Which importance score picks the best cubic operators

Example 1: difluorocarbene with its C–F3 bond stretched to 2.15 Å, in 6-31G*

Difluorocarbene (CF₂, SMILES F[C]F, with its heavy atoms numbered from the left), with its C–F3 bond stretched from 1.30 to 2.15 Å. Its nuclei are fixed at these points, in Å:
F1 0.105 −1.285 0
C −0.761 −0.314 0
F3 0.402 1.495 0
We keep 18 electrons in 39 localized RHF/6-31G* orbitals, and freeze 6 core electrons. Filled in Hartree–Fock: 1 = sp(F1), 2 = p(F1), 3 = pz(F1), 4 = σ(F1–C), 5 = s(C), 6 = σ(C–F3), 7 = s(F3), 8 = p(F3), 9 = pz(F3). Empty: 10 = σ*(F1–C), 11 = pz(C), 12 = σ*(C–F3). Outer (empty, and beyond the valence shells): 13–21 = s, px, py, pz, dxy, dyz, dz², dxz, dx²−y² on F1; 22–30 = s, px, py, pz, dxy, dyz, dz², dxz, dx²−y² on C; 31–39 = s, px, py, pz, dxy, dyz, dz², dxz, dx²−y² on F3.

H is the Hamiltonian in these orbitals, defined by its integrals rounded to doubles, and E₀ is its lowest singlet energy, in this finite basis and not the continuum. Energies are in millihartree, measured from the Hartree–Fock energy, rounded to −236.49298 hartree. Hartree–Fock means the solution that our iterations reach, which need not be the lowest. Bounds are proved, rounding errors included, and other numbers are only computed. The bounds are rounded outwards, and the windows between them come from the printed numbers. A solve can stop short of its optimum, usually by under 0.1 millihartree, so two solves of the same program can differ slightly.

A lower bound L comes from a semidefinite program that writes H − L as a sum of squares, plus terms that vanish at this electron number and spin. The P, Q and G conditions supply the squares O†O in which O is a sum of terms a_p a_q (P), of terms a†_p a†_q (Q), or of terms a†_p a_q and a constant (G). The T2′ condition supplies (C + u)†(C + u) + (C + v)(C + v)†, whose three-body parts cancel. Here C is a sum of cubic terms a†_p a_q a_r, and u and v are sums of single annihilators. We use the doublet part of T2′, in which C has spin ½ and is a sum of terms E_pq a_r, where E_pq = a†_p↑ a_q↑ + a†_p↓ a_q↓. The dual program minimizes the energy over one- and two-electron density matrices that give the vanishing terms a zero mean and no allowed square a negative one. No real state need have these relaxed density matrices. A square's mean is a quadratic form in its coefficients, so each condition says that this form's matrix has no negative eigenvalue. To write it, we normal-order the terms with respect to Hartree–Fock, and count distinct products of spin-orbital operators as orthonormal.

An upper bound comes from a trial state, for which we try two or more choices of orbitals and starting point, suggested by a rough solve with T2′, and keep the most promising. Apart from the bound, we compute the state's second-order perturbation correction, from a random sample of its terms if there are too many to sum.

A selected-CI trial state of about 1 million determinants in localized orbitals gives E₀ ≤ −502.3, and second-order perturbation theory would lower its energy by 11.2. P, Q and G give E₀ ≥ −655.4, so the window between the bounds is 153.1 wide.

The whole T2′ matrix has rows for 39³ = 59319 index triples pqr. It gives E₀ ≥ −525.3, a window of 23.0. We now start from no triples, and add them in batches. In each round every score below proposes the remaining triples that it ranks highest, we solve with each proposal, and we keep the one that gains most. The batches' sizes are drawn at random, first as 2% to 4% of all triples and then as 45% to 90% of those that we have, and rounded to one figure. We stop once we have 97% of the whole matrix's gain, or when the next batch, before rounding, would take us past 70% of its triples. The triples pqr and prq go together, with the larger of their scores. We work out the scores with energies in hartree, and add 10⁻⁷ d_p d_q d_r to break ties. Here d_p is how far the trial state's occupation of p lies from Hartree–Fock's, and Γ_ps,qr = Σ_στ ⟨a†_pσ a†_sτ a_rτ a_qσ⟩ is the two-electron density matrix.
- median change: the median of d_p, d_q and d_r.
- integrals: the sum of (pq|sr)² over s ≠ r.
- amplitudes: the sum over s of the squared first-order amplitude (pq|sr)/(|f_p − f_q| + |f_s − f_r|), with f the diagonal of the spin-averaged Fock matrix, when q and r are occupied and p and s empty or the reverse.
- relaxed Γ: the sum of Γ_ps,qr² over s in the present relaxed density matrices, for p and s different from q and r.
- trial Γ: the sum of Γ_ps,qr² over s in the trial state, for p and s different from q and r.
- weighted eigenvectors: the triple's diagonal element in the whole T2′ matrix at the present relaxed density matrices, times its squared coefficient in the ten lowest eigenvectors, each weighted by the size of its eigenvalue, and averaged over pqr and prq.

In order of the orbitals, d = 0.017, 0.030, 0.041, 0.030, 0.079, 0.165, 0.016, 0.023, 0.040, 0.038, 0.079, 0.177, 0.006, 0.009, 0.008, 0.010, 0.003, 0.004, 0.004, 0.004, 0.004, 0.008, 0.004, 0.003, 0.002, 0.003, 0.002, 0.002, 0.003, 0.003, 0.008, 0.013, 0.011, 0.014, 0.004, 0.004, 0.004, 0.004, 0.004.

Before trying a change, we find the lowest and the fifth-lowest eigenvalue of the enlarged T2′ matrix at the present relaxed density matrices, in thousandths. A negative eigenvalue is a violation, and any above −0.05 is shown as 0. For each proposal we also give its two highest triples, and its commonest patterns. A pattern such as e†ff says that p is an empty valence orbital and q and r are filled, and o is outer.

Round 1, with a batch of at most 2000 triples.
score | highest triples | patterns | lowest eigenvalue | fifth
median change | (12,12,12) (6,12,12) | f†fo 12%, f†eo 12%, e†fo 12% | −25.1 | −17.1
integrals | (4,10,4) (7,7,6) | o†fo 18%, o†oo 18%, f†fo 17% | −19.1 | −7.4
amplitudes | (12,6,6) (6,12,12) | o†ff 31%, f†oo 29%, f†eo 28% | −11.9 | −7.2
relaxed Γ | (12,6,6) (6,12,12) | o†ff 30%, f†eo 23%, f†oo 19% | −22.3 | −9.9
trial Γ | (12,6,6) (6,12,12) | o†ff 28%, f†eo 25%, f†oo 20% | −20.7 | −8.7
weighted eigenvectors | (5,11,11) (12,5,5) | f†eo 22%, f†oo 13%, f†fe 11% | −43.4 | −23.8
Gains (here and below, from the unrounded bounds), largest first: relaxed Γ 33.0, trial Γ 32.1, weighted eigenvectors 27.7, amplitudes 25.5, integrals 24.7, median change 5.8.
The best proposal makes 1999 triples and gives E₀ ≥ −622.4, a window of 120.1.

Round 2, with a batch of at most 1000 triples.
score | highest triples | patterns | lowest eigenvalue | fifth
median change | (12,12,12) (12,12,6) | e†eo 22%, o†fe 13%, e†fo 11% | −21.0 | −13.7
integrals | (4,10,4) (7,7,6) | o†fo 24%, o†oo 20%, f†fo 20% | −18.4 | −9.4
amplitudes | (9,12,12) (5,23,12) | f†oo 51%, f†eo 23%, o†ff 22% | −2.8 | −1.7
relaxed Γ | (4,11,11) (11,7,7) | o†ff 30%, f†oo 27%, f†eo 14% | −8.6 | −3.8
trial Γ | (5,23,12) (4,15,11) | f†oo 35%, f†eo 18%, o†ff 17% | −4.4 | −2.4
weighted eigenvectors | (5,5,5) (5,11,5) | f†ff 21%, f†fe 16%, f†fo 15% | −32.3 | −18.1
Gains, largest first: integrals 33.6, weighted eigenvectors 29.3, median change 16.9, relaxed Γ 13.3, trial Γ 9.3, amplitudes 6.6.
The best proposal makes 2999 triples and gives E₀ ≥ −588.8, a window of 86.5.

Round 3, with a batch of at most 2000 triples.
score | highest triples | patterns | lowest eigenvalue | fifth
median change | (3,12,12) (12,12,3) | f†fo 22%, o†fe 15%, e†fo 15% | −8.9 | −5.1
integrals | (38,38,31) (3,23,3) | o†oo 24%, o†fo 19%, f†fo 15% | −16.9 | −3.4
amplitudes | (9,12,12) (5,23,12) | f†oo 56%, o†ff 21%, f†eo 21% | −2.2 | −1.0
relaxed Γ | (4,11,11) (11,8,3) | f†oo 34%, o†ff 27%, f†eo 13% | −5.2 | −3.4
trial Γ | (5,23,12) (4,15,11) | f†oo 37%, f†eo 16%, o†ff 16% | −4.0 | −2.3
weighted eigenvectors | (9,11,9) (9,9,5) | f†fo 18%, f†ff 14%, f†oo 12% | −22.0 | −7.7
Gains, largest first: weighted eigenvectors 22.2, relaxed Γ 21.6, integrals 20.5, trial Γ 18.8, median change 15.1, amplitudes 10.4.
The best proposal makes 4999 triples and gives E₀ ≥ −566.6, a window of 64.3.

Round 4, with a batch of at most 4000 triples.
score | highest triples | patterns | lowest eigenvalue | fifth
median change | (31,12,12) (13,12,12) | f†fo 26%, e†fo 17%, o†fe 16% | −2.0 | −1.5
integrals | (38,38,31) (3,23,3) | o†oo 32%, o†fo 23% | −2.6 | −1.8
amplitudes | (8,32,10) (7,31,10) | f†oo 60%, o†ff 25%, f†eo 14% | −1.6 | −1.0
relaxed Γ | (10,9,7) (9,36,10) | f†oo 46%, o†ff 24% | −2.0 | −1.6
trial Γ | (8,32,10) (23,5,3) | f†oo 37%, o†ff 17%, f†fo 12% | −2.1 | −1.5
weighted eigenvectors | (7,7,4) (7,7,1) | f†oo 24%, e†oo 11%, o†fe 11% | −4.4 | −2.9
Gains, largest first: weighted eigenvectors 23.8, trial Γ 20.6, relaxed Γ 19.8, integrals 19.5, median change 12.0, amplitudes 10.1.
The best proposal makes 8999 triples and gives E₀ ≥ −542.9, a window of 40.6.

Round 5, with a batch of at most 6000 triples.
score | highest triples | patterns | lowest eigenvalue | fifth
median change | (20,12,12) (38,12,12) | f†fo 42%, o†ff 15%, e†fo 13% | −1.1 | −0.8
integrals | (17,24,17) (2,17,1) | o†oo 40%, o†fo 27%, o†eo 13% | −1.2 | −1.0
amplitudes | (7,31,10) (8,34,10) | f†oo 70%, o†ff 20% | −0.5 | −0.4
relaxed Γ | (36,9,2) (29,9,4) | f†oo 47%, o†ff 18% | −0.8 | −0.7
trial Γ | (7,31,10) (2,15,4) | f†oo 32%, o†fo 16%, f†fo 14% | −0.8 | −0.7
weighted eigenvectors | (9,20,9) (1,3,2) | o†fo 19%, f†oo 18%, f†fo 10% | −1.7 | −1.4
Gains, largest first: weighted eigenvectors 10.7, trial Γ 9.5, integrals 9.3, relaxed Γ 8.1, median change 7.0, amplitudes 4.3.
The best proposal makes 14998 triples and gives E₀ ≥ −532.2, a window of 29.9.

Round 6, with a batch of at most 10000 triples.
score | highest triples | patterns | lowest eigenvalue | fifth
median change | (6,11,1) (32,11,6) | f†fo 27%, o†fo 23% | −0.6 | −0.4
integrals | (17,24,17) (25,25,22) | o†oo 44%, o†fo 27%, o†eo 14% | −0.7 | −0.5
amplitudes | (7,31,10) (6,34,24) | f†oo 39%, f†fo 17% | −0.4 | −0.3
relaxed Γ | (25,3,1) (22,8,7) | f†oo 32%, o†fo 24%, f†fo 13% | −0.7 | −0.5
trial Γ | (7,31,10) (17,6,4) | o†fo 28%, f†oo 25%, f†fo 14% | −0.6 | −0.5
weighted eigenvectors | (32,24,8) (35,32,8) | o†fo 36%, o†oo 22%, f†oo 10% | −0.9 | −0.7
Gains, largest first: weighted eigenvectors 5.3, trial Γ 4.9, relaxed Γ 4.7, integrals 4.5, median change 3.3, amplitudes 2.8.
The best proposal makes 24997 triples and gives E₀ ≥ −526.9, a window of 24.6.

So 42% of the triples gain 128.5 of the possible 130.1, or 99%.

Example 2: isopentane with its C2–H10 bond stretched to 1.25 Å, in the valence orbitals of 6-31G

The definitions and methods carry over from above, with every symbol now referring to this example.

Isopentane (C₅H₁₂, SMILES CCC(C)C, with its heavy atoms numbered from the left), with its C2–H10 bond stretched from 1.09 to 1.25 Å. Its nuclei are fixed at these points, in Å:
C1 0.131 −0.03 −2.08
C2 −0.311 −0.649 −0.758
C3 0.34 −0.004 0.47
C4 −0.122 1.438 0.664
C5 0.02 −0.823 1.719
H6 −0.294 −0.584 −2.914
H7 −0.197 1.003 −2.16
H8 1.215 −0.055 −2.169
H9 −0.055 −1.711 −0.768
H10 −1.554 −0.562 −0.654
H11 1.427 −0.005 0.324
H12 0.322 1.859 1.564
H13 −1.205 1.478 0.766
H14 0.169 2.061 −0.177
H15 −1.054 −0.849 1.889
H16 0.375 −1.846 1.612
H17 0.495 −0.387 2.596
We keep 32 electrons in 32 localized RHF/6-31G valence orbitals, freeze 10 core electrons and leave out everything beyond the span of the intrinsic atomic orbitals (built on a minimal ANO-RCC basis). Filled in Hartree–Fock: 1 = σ(C1–C2), 2 = σ(C1–H6), 3 = σ(C1–H7), 4 = σ(C1–H8), 5 = σ(C2–C3), 6 = σ(C2–H9), 7 = σ(C2–H10), 8 = σ(C3–C4), 9 = σ(C3–C5), 10 = σ(C3–H11), 11 = σ(C4–H12), 12 = σ(C4–H13), 13 = σ(C4–H14), 14 = σ(C5–H15), 15 = σ(C5–H16), 16 = σ(C5–H17). Empty: 17 = σ*(C1–C2), 18 = σ*(C1–H6), 19 = σ*(C1–H7), 20 = σ*(C1–H8), 21 = σ*(C2–C3), 22 = σ*(C2–H9), 23 = σ*(C2–H10), 24 = σ*(C3–C4), 25 = σ*(C3–C5), 26 = σ*(C3–H11), 27 = σ*(C4–H12), 28 = σ*(C4–H13), 29 = σ*(C4–H14), 30 = σ*(C5–H15), 31 = σ*(C5–H16), 32 = σ*(C5–H17).

Energies are in millihartree, measured from the Hartree–Fock energy, rounded to −196.23881 hartree.

A selected-CI trial state of about 1 million determinants in localized orbitals gives E₀ ≤ −348.9, and second-order perturbation theory would lower its energy by 2.6. P, Q and G give E₀ ≥ −488.6, so the window between the bounds is 139.7 wide.

The whole T2′ matrix has rows for 32³ = 32768 index triples pqr. It gives E₀ ≥ −354.8, a window of 5.9. We now start from no triples, and add them in batches.
- occupied annihilators: how many of q and r are occupied in Hartree–Fock.
- exchange: the exchange integral (pq|qp) times d_r.
- discrepancy: the sum over s of the squared difference between the present relaxed Γ_ps,qr and the trial state's.
- eigenvectors: the squared coefficient of the triple in the ten lowest eigenvectors of the whole T2′ matrix at the present relaxed density matrices, each weighted by the size of its eigenvalue, and averaged over pqr and prq.

In order of the orbitals, d = 0.025, 0.022, 0.022, 0.022, 0.026, 0.023, 0.034, 0.025, 0.025, 0.024, 0.022, 0.022, 0.022, 0.022, 0.022, 0.022, 0.025, 0.022, 0.022, 0.022, 0.026, 0.023, 0.034, 0.025, 0.026, 0.023, 0.022, 0.022, 0.022, 0.022, 0.022, 0.022.

A pattern such as e†ff says that p is an empty valence orbital and q and r are filled.

Round 1, with a batch of at most 1000 triples.
score | highest triples | patterns | lowest eigenvalue | fifth
median change | (23,23,23) (7,23,23) | f†fe 26%, e†fe 22%, f†ff 18% | −13.5 | −9.9
occupied annihilators | (23,7,7) (7,7,7) | e†ff 50%, f†ff 50% | −6.3 | −2.5
exchange | (6,23,6) (5,23,5) | f†ff 34%, f†fe 33%, e†fe 18% | −4.8 | −3.7
integrals | (7,23,23) (23,23,7) | f†fe 27%, e†fe 23%, e†ee 17% | −18.4 | −15.8
amplitudes | (23,7,7) (7,23,23) | e†ff 52%, f†ee 48% | −21.4 | −18.1
discrepancy | (23,4,3) (21,3,2) | e†ff 38%, f†ee 32%, f†ff 23% | −19.9 | −15.9
eigenvectors | (23,7,7) (21,5,5) | e†ee 25%, e†fe 18%, f†ff 17% | −28.6 | −22.1
Gains (here and below, from the unrounded bounds), largest first: amplitudes 63.9, integrals 37.5, eigenvectors 37.5, discrepancy 18.9, median change 6.2, exchange 3.0, occupied annihilators 1.1.
The best proposal makes 1000 triples and gives E₀ ≥ −424.7, a window of 75.8.

Round 2, with a batch of at most 700 triples.
score | highest triples | patterns | lowest eigenvalue | fifth
median change | (23,23,23) (23,23,7) | f†fe 32%, f†ff 23%, e†fe 22% | −9.3 | −7.7
occupied annihilators | (7,7,7) (5,7,7) | f†ff 54%, e†ff 46% | −7.7 | −5.5
exchange | (6,23,6) (5,23,5) | f†ff 30%, f†fe 28%, e†ee 21% | −14.1 | −10.9
integrals | (23,23,7) (26,26,10) | f†fe 32%, e†fe 27%, e†ee 20% | −13.5 | −10.7
amplitudes | (13,29,19) (20,10,4) | f†ee 54%, e†ff 46% | −10.0 | −5.4
discrepancy | (23,4,2) (21,4,2) | f†ff 31%, e†ff 31%, f†ee 19% | −14.9 | −11.2
eigenvectors | (7,7,7) (23,23,23) | e†ee 39%, f†ff 35%, e†fe 14% | −15.5 | −13.8
Gains, largest first: integrals 34.9, eigenvectors 25.7, exchange 19.4, discrepancy 16.1, amplitudes 12.5, median change 9.0, occupied annihilators 5.0.
The best proposal makes 1699 triples and gives E₀ ≥ −389.9, a window of 41.0.

Round 3, with a batch of at most 900 triples.
score | highest triples | patterns | lowest eigenvalue | fifth
median change | (21,23,23) (23,25,23) | f†fe 27%, e†fe 24%, f†ff 17% | −8.9 | −7.3
occupied annihilators | (5,7,7) (25,7,7) | f†ff 54%, e†ff 46% | −11.5 | −3.6
exchange | (9,23,9) (13,23,13) | f†ff 38%, f†fe 33%, e†fe 15% | −19.9 | −18.2
integrals | (21,17,5) (3,22,3) | e†fe 28%, e†ee 27%, f†fe 26% | −18.6 | −17.2
amplitudes | (13,29,19) (20,10,4) | f†ee 54%, e†ff 46% | −4.1 | −2.4
discrepancy | (22,3,2) (22,4,3) | f†ee 50%, e†ff 50% | −8.1 | −4.8
eigenvectors | (22,22,22) (26,26,26) | f†ff 35%, e†fe 27%, e†ee 23% | −21.2 | −19.1
Gains, largest first: amplitudes 10.2, integrals 8.4, eigenvectors 4.4, median change 4.0, exchange 3.9, discrepancy 3.8, occupied annihilators 3.0.
The best proposal makes 2598 triples and gives E₀ ≥ −379.7, a window of 30.8.

Round 4, with a batch of at most 2000 triples.
score | highest triples | patterns | lowest eigenvalue | fifth
median change | (21,23,23) (23,25,23) | e†fe 30%, f†fe 26%, e†ee 17% | −11.7 | −9.4
occupied annihilators | (5,7,7) (25,7,7) | f†ff 60%, e†ff 40% | −18.8 | −9.0
exchange | (9,23,9) (13,23,13) | e†fe 31%, f†fe 30%, f†ff 18% | −20.7 | −20.0
integrals | (21,17,5) (3,22,3) | e†fe 37%, f†fe 26%, e†ee 20% | −20.7 | −19.7
amplitudes | (13,31,24) (9,26,17) | e†ff 51%, f†ee 49% | −6.5 | −4.6
discrepancy | (23,3,2) (21,15,14) | f†ee 47%, e†ff 45% | −16.7 | −14.3
eigenvectors | (29,29,29) (22,22,22) | e†fe 32%, f†ff 29%, f†fe 21% | −23.1 | −21.4
Gains, largest first: integrals 13.7, amplitudes 6.8, exchange 6.4, eigenvectors 6.0, median change 4.9, discrepancy 4.8, occupied annihilators 4.2.
The best proposal makes 4597 triples and gives E₀ ≥ −366.0, a window of 17.1.

Round 5, with a batch of at most 4000 triples.
score | highest triples | patterns | lowest eigenvalue | fifth
median change | (25,23,23) (9,23,23) | f†fe 29%, e†fe 28%, e†ee 14% | −2.5 | −2.1
occupied annihilators | (25,7,7) (9,7,7) | f†ff 55%, e†ff 45% | −2.6 | −2.1
exchange | (16,23,16) (14,23,14) | e†fe 37%, f†fe 22%, e†ee 21% | −12.8 | −9.9
integrals | (2,17,4) (4,17,2) | f†fe 34%, e†fe 34%, e†ee 14% | −12.9 | −10.0
amplitudes | (13,31,24) (9,26,17) | e†ff 52%, f†ee 48% | −1.9 | −1.7
discrepancy | (20,29,20) (29,29,20) | e†ff 48%, f†ee 47% | −12.6 | −9.6
eigenvectors | (29,29,20) (29,29,4) | e†fe 29%, f†fe 26%, e†ee 25% | −14.3 | −10.7
Gains, largest first: amplitudes 6.5, discrepancy 5.9, integrals 5.4, occupied annihilators 5.3, exchange 4.3, median change 3.6, eigenvectors 2.2.
The best proposal makes 8597 triples and gives E₀ ≥ −359.4, a window of 10.5.

Round 6, with a batch of at most 6000 triples.
score | highest triples | patterns | lowest eigenvalue | fifth
median change | (25,23,23) (24,23,23) | f†fe 35%, e†fe 31%, f†ff 18% | −2.7 | −2.3
occupied annihilators | (9,7,7) (8,7,7) | f†ff 60%, e†ff 18%, f†fe 11% | −9.8 | −6.9
exchange | (16,23,16) (14,23,14) | e†fe 41%, f†fe 26%, e†ee 25% | −11.9 | −9.1
integrals | (2,17,4) (4,17,2) | e†fe 36%, f†fe 34%, e†ee 17% | −11.8 | −9.1
amplitudes | (7,24,19) (32,11,10) | e†fe 21%, f†fe 20%, f†ee 20% | −2.4 | −1.8
discrepancy | (20,29,20) (29,29,20) | f†fe 36%, f†ff 16%, e†ff 15% | −12.9 | −9.2
eigenvectors | (29,29,4) (29,29,20) | e†fe 30%, f†fe 29%, e†ee 21% | −13.2 | −9.8
Gains, largest first: integrals 4.0, exchange 3.3, median change 2.8, occupied annihilators 2.7, discrepancy 2.6, eigenvectors 2.6, amplitudes 1.5.
The best proposal makes 14597 triples and gives E₀ ≥ −355.4, a window of 6.5.

So 45% of the triples gain 133.2 of the possible 133.8, or 100%.